Heat-bath dynamics of the antiferromagnetic Ising chain in a field

Each site of an infinite chain has a spin + or −. A configuration's weight has a factor 1/3 for each pair of equal neighbours and 6 for each + spin. At rate 1 each site is redrawn given all the others. Bound the generator's gap Δ in equilibrium.

All bounds are rounded outwards (lower ones down, upper ones up). The percentage width comes from the printed bounds, as does the percentage after “at least”, which is rounded down.

Minus the generator is H = Σhᵢ, with projectors hᵢ = 1 − (conditional average over site i). In each context, with a dot for that site, the odds of +:− are
2:3 in +·+
6:1 in +·− −·+
54:1 in −·−

Path coupling gives Δ ≥ κ if a one-site difference between two copies always heals faster, by κ, than it spreads. It spreads to a neighbour at the difference of that neighbour's two flip rates. The worst contexts, one for each net rate:
context | healing rate | spreading rates at offsets −1,1 | net
−+·+− | 1 | 48/385, 48/385 | 289/385
++·+− | 1 | 16/35, 48/385 | 23/55
++·++ | 1 | 16/35, 16/35 | 3/35
So Δ ≥ 3/35.

H² is H plus anticommutators, and only nearby ones can be negative. They obey {hᵢ,hⱼ} ≥ −c(hᵢ + hⱼ), with c the largest canonical correlation below 1 between the two sites, given the rest. The leading cases, one for each nonzero value:
context | joint weights | c²
+··+ | [[4,6], [6,1]] | 32²/(10·7·10·7) = 256/1225
+··− | [[36,6], [54,1]] | 288²/(42·55·90·7) = 768/13475
−··− | [[324,54], [54,1]] | 2592²/(378·55·378·55) = 2304/148225
So c ≤ 16/35: H² ≥ (1 − 2c)H gives Δ ≥ 3/35.

The transfer matrix on +, − is [[6,3], [18,1]]/3. From 3x² − 7x − 16 = 0 its top eigenvalue is (7 + √241)/6, with left vector (1, 0.2923) and right (1, 1.754). Unrounded, these give P(++) = 0.352, P(+−) = 0.309, P(−+) = 0.309, P(−−) = 0.030.

Upper bounds. A test function Σₓe^(ikx)uₓ gives Δ ≤ f/S, its Dirichlet form over its variance, per site. Below, [w] is 1 where the string w occurs and 0 elsewhere. For u = spin at k = π, f sums probability × rate × |change|² over one direction of each move that contributes: +(−→+)+ 0.2814 × 2/5 × 4; +(−→+)− 0.02743 × 6/7 × 4; −(−→+)+ 0.02743 × 6/7 × 4; −(−→+)− 0.002672 × 54/55 × 4. S is the Fourier sum of the covariances at all distances, and both come from unrounded values. The best few distinct bounds from each length of string, with k the best multiple of π/2 or π/3 for each u:
u | mean | covariance at distance 0, 1, … | k | S | f | Δ ≤
spin | 0.322 | 0.896, −0.339, 0.128 | π | 1.99 | 0.649 | 0.327
[++] | 0.352 | 0.228, 0.0636, −0.0241 | 2π/3 | 0.2079 | 0.1596 | 0.768
[+−] | 0.309 | 0.213, −0.0954, 0.0361 | π | 0.52043 | 0.20923 | 0.403
[+−+] | 0.281 | 0.202, −0.0792, 0.0406 | π | 0.49133 | 0.16455 | 0.335
[−+−] | 0.144 | 0.123, −0.0208, 0.0406 | π | 0.296 | 0.179 | 0.605
[+−+−] | 0.131 | 0.114, −0.0173, 0.0387, −0.0173 | π | 0.2818 | 0.1794 | 0.637
Optimizing u on 2, 3, 4, 7, 9 sites (2, 4, 8, 64, 256 parameters, 0.7 s) gives Δ ≤ 0.3265, 0.320077, 0.320013, 0.320010, 0.320010 at k = π.

Lower bounds. Let εₘ be the least nonzero level of m consecutive terms with the worst fixed boundary. Terms more than 1 apart commute, so their products are ≥ 0, and ‖h‖ ≤ 1. Squaring the block and adding its translates, as Knabe did, then gives Δ ≥ (mεₘ − 1)/(m − 1). Gosset and Mozgunov's weights j(m + 1 − j) on the terms give (75/77)(ε₈ − 1/15) at m = 8. A semidefinite program also finds a γ for which H² − γH splits into positive m-term pieces and positive distant products, so Δ ≥ γ.
m | largest matrix | εₘ ≥ | that boundary | Knabe | Gosset–Mozgunov | unknowns in the program | γ | seconds
2 | 4 | 19/35 | +…+ | 3/35 | 3/35 | 4 | 0.226 | 0.02
3 | 8 | 0.4596 | +…+ | 0.1894 | 0.221 | 24 | 0.308 | 0.02
4 | 16 | 0.4133 | +…+ | 0.217 | 0.253 | 112 | 0.31974 | 0.04
5 | 32 | 0.3882 | +…+ | 0.235 | 0.268 | 480 | 0.319949 | 0.1
6 | 64 | 0.3715 | +…+ | 0.2458 | 0.274 | 1984 | 0.319993 | 2
7 | 128 | 0.3604 | +…+ | 0.2538 | 0.277 | – | not run | 0.03
8 | 256 | 0.3525 | +…+ | 0.26 | 0.278 | – | not run | 0.1

So 0.319993 ≤ Δ ≤ 0.320010, a width of 0.0053% of the upper bound. The level ε₈ exceeds Δ by at least 10%.